Gap of a frustration-free condensate with 3 modes

N bosons with annihilators a, b, c have the Hamiltonian H/N, where H = B₁†B₁ + B₂†B₂ + B₃†B₃ and
B₁ = a² − b²
B₂ = ab − bc
B₃ = ab − c²
Bound the least nonzero level Δ as N → ∞.

All bounds are rounded outwards (lower ones down, upper ones up). The percentage width comes from the printed bounds.

H is a sum of positive terms hᵢⱼ, one for each pair of particles. On monomials in the creation operators it acts by differentiation, and is an integer matrix. Two particles: H = [[2,−2], [−2,2]] on a²,b²; H = [[2,−1,−2], [−1,1,0], [−1,0,2]] on ab,bc,c²; and H = 0 on any other pair. So a pair term has norm 4.

Upper bounds. A condensate φ on which every B vanishes has zero energy. Move one boson to an eigenvector of the weighted sum of ∇B∇Bᵀ/|φ|². That state is an eigenstate of H/N up to an error of order 1/√N, so each nonzero eigenvalue x is at least Δ. For example, by amplitudes a:b:c,
1:1:1 has [[6,−3,−3], [−3,5,−2], [−3,−2,5]]/3, x(3x − 7)(x − 3) = 0, so Δ ≤ 7/3.

Lower bounds. H² sums products of pair terms that coincide (≥ 0), share one particle (T) or are disjoint (R ≥ 0). If T + tR ≥ κH for n particles and some fixed t, averaging over the n-subsets of N particles gives T + tR(n − 3)/(N − 3) ≥ κH(N − 2)/(n − 2). For large N the left side is at most H², so Δ ≥ κ/(n − 2). For n = 3, κ is the least generalized eigenvalue away from the zero mode. On the class of connected states on which H acts:
a³,a²b,a²c,ab²,abc,ac²,b³,b²c,bc²,c³: H = [[6,0,0,−2,0,0,0,0,0,0], [0,6,0,0,−1,−2,−6,0,0,0], [0,0,2,0,0,0,0,−2,0,0], [−6,0,0,6,0,0,0,−2,−2,0], [0,−2,0,0,3,0,0,0,−2,−6], [0,−2,0,0,0,2,0,0,0,0], [0,−2,0,0,0,0,6,0,0,0], [0,0,−2,−2,0,0,0,4,0,0], [0,0,0,−2,−1,0,0,0,4,0], [0,0,0,0,−1,0,0,0,0,6]], T = [[24,0,0,−16,0,0,0,4,4,0], [0,32,0,0,−6,−8,−48,0,2,6], [0,0,0,4,0,0,0,−4,0,0], [−48,0,4,34,2,0,0,−14,−12,0], [0,−12,0,4,10,2,12,0,−8,−30], [0,−8,0,0,1,2,12,0,0,0], [0,−16,0,0,2,4,24,0,0,0], [12,0,−4,−14,0,0,0,12,2,0], [12,2,0,−12,−4,0,0,2,12,0], [0,2,0,0,−5,0,0,0,0,24]], κ(κ⁸ − 18κ⁷ + 106κ⁶ − 160κ⁵ − 482κ⁴ + 1274κ³ + 555κ² − 1972κ − 320) = 0, κ = −1.704
That proves nothing.

Lower bounds on Δ as n grows. Knabe's version uses only the n-particle gap ε and the pair term's norm, and the other columns are κ/(n − 2):
n | largest matrix | gap ε of H ≥ | Knabe (ε − 4)/(n − 2) | t = 0 | t = 1 | t = 100 | seconds
3 | 10 | 0.3458 | none | fails (≈ −1.7) | fails (≈ −1.7) | fails (≈ −1.7) | 0.01
4 | 15 | 1.544 | none | fails (≈ −1.2) | fails (≈ −0.51) | 0.611 | 0.01
5 | 21 | 2.937 | none | fails (≈ −0.44) | 0.243 | 2.317 | 0.02
7 | 36 | 6.926 | 0.5852 | 0.0570 | 0.981 | 2.3265 | 0.03
10 | 66 | 15.56 | 1.445 | 0.341 | 1.71 | 2.3295 | 0.03
15 | 136 | 31.73 | 2.13 | 0.506 | 2.16 | 2.3311 | 0.08
25 | 351 | 55.11 | 2.22 | 0.605 | 2.237 | 2.3321 | 0.6

So 2.3321 ≤ Δ ≤ 7/3, a width of 0.053% of the upper bound. A worst state (uncertified) at n = 25, t = 100 has mean composition 32:34:34%, against 33:33:33% (100% in all before rounding) for the best condensate above.